The dipole moment μ_y of 3-hydroxyfuran from energy bounds alone

3-Hydroxyfuran, C₄H₄O₂, is the planar ring O–CH–C(OH)–CH–CH, numbered 1 to 5 in that order, with O6 on C3. The ring atoms lie on a circle in the yz plane, with z pointing from its centre to O1 and numbers increasing from +z towards +y, and outside bonds are radial (120° angles within substituents, O–H turned towards the next ring atom). It has O1–C2 = 1.35, C2–C3 = 1.38, C3–C4 = 1.44, C4–C5 = 1.38, C5–O1 = 1.34, C3–O6 = 1.34, C–H = 1.09 and O–H = 0.97 Å. Ĥ is the Coulomb Hamiltonian of 8 π electrons (36 more are frozen) in 6 orbitals: π₁² π₂² π₃² π₄² of Hartree–Fock (RHF) in cc-pVDZ, and the 2 virtual π combinations closest to the STO-3G space. Its rounded integrals define a finite-basis problem, not the continuum one. Energies are in mEh, with totals counted from E(RHF) = −303.490 Eh. The Fock levels are π₁ −642 (52% on O1), π₂ −571 (71% on O6), π₃ −368 (47% on C4), π₄ −301 (45% on C2), π₅ 255 (37% on C5) and π₆ 360 (41% on C3). Percentages are uncertified weights of orbitals on atoms and, below, of vectors in excitations i → a of the RHF determinant (only the largest are listed).

ψ is the lowest of 105 ¹A′ states (in Cs), and A is the dipole moment μ_y, Σqy over all charges q, about the centre of nuclear charge (in D). Operators are projected on these states. Enclose ⟨A⟩ in ψ from the concavity of the lowest energy of Ĥ + λA, using a sharp floor under the second level and these trial states, found anew at each λ in fixed orbitals: Ritz vectors in the Hartree–Fock determinant's Krylov spaces. Bounds are rounded outwards. Widths are taken from the printed bounds; other table entries, intermediate steps and diagnostics use unrounded values.

As exceptions, the worked example's bounds on ⟨A⟩, its δ, each λ* and ratios quoted in the text come from the printed numbers. The Ritz bound U is rounded up, and Temple's L down.

Shell by shell, RHF gives 2.284 (frozen electrons) + 2×0.642 (π₁) − 2×4.319 (π₂) + 2×2.571 (π₃) − 2×0.743 (π₄) ≈ −1.4. A's spectrum lies between A₋ = −19.4 and A₊ = 23.8. With ψ as a trial state, the lowest ¹A′ level of Ĥ + λ(A + 1.4) obeys E₀(λ) ≤ E₀(0) + λ(⟨A⟩ + 1.4). So ⟨A⟩ is enclosed by a Ritz bound U ≥ E₀(0) and Temple's L = E − σ²/(β − E) ≤ E₀(±λ), where E and σ are a trial state's mean energy and spread. β is the second level (at λ = 0, 34% π₃ → π₅) rounded down, and is proved by an untimed Cholesky factorization after lifting the lowest state. λ is in mEh per D.

Krylov 4 (4 functions) has U = −48.814. At λ = 5, L = −49.4964 − 17.244²/(261 + 49.4964) ≈ −50.455, so ⟨A⟩ ≥ −1.4 + (−50.455 + 48.814)/5 ≈ −1.73. At λ = −5, L = −49.9572 − 17.508²/(249 + 49.9572) ≈ −50.983, so ⟨A⟩ ≤ −1.4 + (−48.814 + 50.983)/5 ≈ −0.96.
λ | E | σ | β | L | ⟨A⟩
−20 | −65.094 | 29.2 | 192 | −68.403 | ≤ −0.42
−10 | −52.978 | 19.3 | 235 | −54.275 | ≤ −0.85
−5 | −49.957 | 17.5 | 249 | −50.983 | ≤ −0.96
−2 | −49.050 | 17.1 | 256 | −50.005 | ≤ −0.80
−1 | −48.896 | 17.0 | 257 | −49.840 | ≤ −0.37
0 | −48.814 | 17.0 | 258 | −49.751 | –
1 | −48.806 | 16.9 | 260 | −49.736 | ≥ −2.33
2 | −48.870 | 17.0 | 260 | −49.803 | ≥ −1.90
5 | −49.496 | 17.2 | 261 | −50.455 | ≥ −1.73
10 | −51.987 | 18.4 | 256 | −53.086 | ≥ −1.83
20 | −62.508 | 25.0 | 227 | −64.669 | ≥ −2.20

Summed over excited states, the uncertified curvature −E₀″(0) is χ = 2×0.568²/308 (34% π₃ → π₅) + 2×2.51²/385 (77% π₄ → π₅) + 2×2.82²/487 (70% π₃ → π₆) + 2×0.778²/594 (64% π₂ → π₅) + … ≈ 0.0739. If the uncertainty δ = U − L(0) = 0.937 and χ stayed constant, ±λ would give a width of 2δ/λ + χλ, which is least, 0.74, at λ* = √(1.874/0.0739) ≈ 5.0. Of the actual 0.77, rounding aside, about 49% comes from curvature, 38% from the errors of L and the rest from the error of U.

For each trial space, trying round λ in a range set by λ*, the excitation gap and A's spread, and with the width in units of 0.0642, the distance from RHF's −1.4157 to the uncertified true −1.3515:
trial | dimension | ms each | δ | λ* | best λ tried | lower | upper | width
RHF | 1 | <0.1 | 160 | 66 | ±20 | −13 | 12 | 390
Krylov 2 | 2 | <0.1 | 22 | 24 | ±20 | −3.8 | 1.3 | 79
Krylov 4 | 4 | 0.1 | 0.94 | 5.0 | ±5 | −1.73 | −0.96 | 12
Krylov 6 | 6 | 0.2 | 0.065 | 1.3 | ±1 | −1.46 | −1.24 | 3.4
Krylov 8 | 8 | 0.2 | 0.0024 | 0.25 | ±0.2 | −1.371 | −1.332 | 0.61

From Krylov 4 to Krylov 8, δ shrinks 390-fold and the width 20-fold. The RHF value, −1.4157, is first excluded by Krylov 8, and that proves that correlation in this space raises ⟨A⟩ by 0.044 to 0.084 D. ⟨A⟩ is negative, as Krylov 4 is the first to prove. Of the uncertified shift, 0.064, changes of occupation (chiefly π₁ −0.010, π₃ −0.042, π₄ −0.070, π₅ +0.077 and π₆ +0.049) supply 0.133. The other −0.069 is off-diagonal, A_pq times the density matrix, with its largest terms from π₄–π₅ (2×2.60×0.00941 ≈ 0.049), π₃–π₄ (2×2.77×(−0.00784) ≈ −0.043) and π₁–π₃ (2×1.31×(−0.0127) ≈ −0.033).